Bound states of a waveguide junction with four leads

← A · · · ↑
· B C D E F
G H I J · ·
↓ · K L M ·
· · · · ↓ ·

The lettered columns are 3, 2, 2, 2, 2 and 2 wide, and the rows, from the top, 3, 2, 2 and 2 high. Each arrow continues its row or column to infinity. With hard walls, bound the eigenvalues λₙ of −∇² below the continuum.

Bounds are rounded outwards (lower ones down, upper ones up). Gaps and binding energies come from the printed numbers.

The leads are 2 and 3 wide, so the continuum's edge is π²/9 = 1.096623. Hersch's method gives each shared border its own number p, and adds p∫ψ² over that border to the energy on one side and −p∫ψ² on the other, which changes nothing in total. Each piece then separates into intervals with these Robin coefficients at their ends (∞ at walls), and λ₁ is at least the lowest piece's level. The table gives each interval's two coefficients and its ground state, with rounded constants and coordinates measured within the piece, and adds up the exact levels, each rounded down.

piece | x ends: ground state | y ends: ground state | level ≥
A | (0.71, ∞): sin(1.08(2−x)) | (−0.77, ∞): sinh(0.753(3−y)) | 1.159 − 0.568 = 0.591
B | (∞, −0.09): sin(0.724x) | (−0.23, 0.77): sin(0.261(2−y) + 0.33) | 0.523 + 0.067 = 0.590
C | (0.09, 0.25): cos(0.395x − 0.22) | (−0.17, ∞): sin(0.659(2−y)) | 0.155 + 0.434 = 0.589
D | (−0.25, 1.36): sin(0.349(2−x) + 0.25) | (−0.14, ∞): sin(0.685(2−y)) | 0.121 + 0.468 = 0.589
E | (−1.36, 0.97): cosh(1.36(2−x) + 0.89) | (∞, ∞): sin(πy/2) | −1.855 + 2.467 = 0.612
F | (−0.97, ∞): sinh(0.923(2−x)) | (∞, 1.37): sin(1.21y) | −0.852 + 1.462 = 0.610
G | (∞, −0.77): sinh(0.753x) | (0.71, ∞): sin(1.08(2−y)) | −0.568 + 1.159 = 0.591
H | (0.77, −0.51): sinh(0.475x + 0.72) | (∞, 0.23): sin(0.909y) | −0.226 + 0.826 = 0.600
I | (0.51, 0.16): cos(0.530x − 0.77) | (0.6, 0.17): cos(0.558y − 0.82) | 0.280 + 0.311 = 0.591
J | (−0.16, ∞): sin(0.668(2−x)) | (0.18, 0.14): cos(0.389y − 0.43) | 0.445 + 0.151 = 0.596
K | (∞, 0.15): sin(0.871x) | (∞, −0.6): sinh(0.395y) | 0.758 − 0.157 = 0.601
L | (−0.15, 0.97): sin(0.410(2−x) + 0.40) | (∞, −0.18): sin(0.650y) | 0.168 + 0.423 = 0.591
M | (−0.97, ∞): sinh(0.923(2−x)) | (1.37, ∞): sin(1.21(2−y)) | −0.852 + 1.462 = 0.610

The leads at A and G, with p = −0.71, have π²/9 − 0.71² ≥ 0.592 and the leads at F and M, with p = −1.37, have π²/4 − 1.37² ≥ 0.590. So λ₁ ≥ 0.589.

Cutting off a lead 1.5 widths down with a Robin wall of coefficient κ leaves a tail that costs at least its threshold minus κ². So λₙ is at least the smaller of that and the cut region's n-th level, which finite elements bound by Lehmann–Goerisch. The same functions, with tails that decay at the rate κ, give upper bounds. Binding is the edge minus the upper bound.

n | widest lead's κ | lower | upper | binding/edge | gap/binding
1 | 0.67 | 0.647622 | 0.647628 | 40.9% | 0.0013%

Neumann cuts at the arrows' tails (Robin ones in narrower leads) leave level 2 at or above 1.208, so exactly one level lies below the edge. The maps give the trial probabilities in percent (uncertified).

n = 1, with under 1% in the leads:
 · <1  ·  ·  ·  ·
 ·  6 17  7 <1 <1
<1  7 35 17  ·  ·
 ·  ·  6  5 <1  ·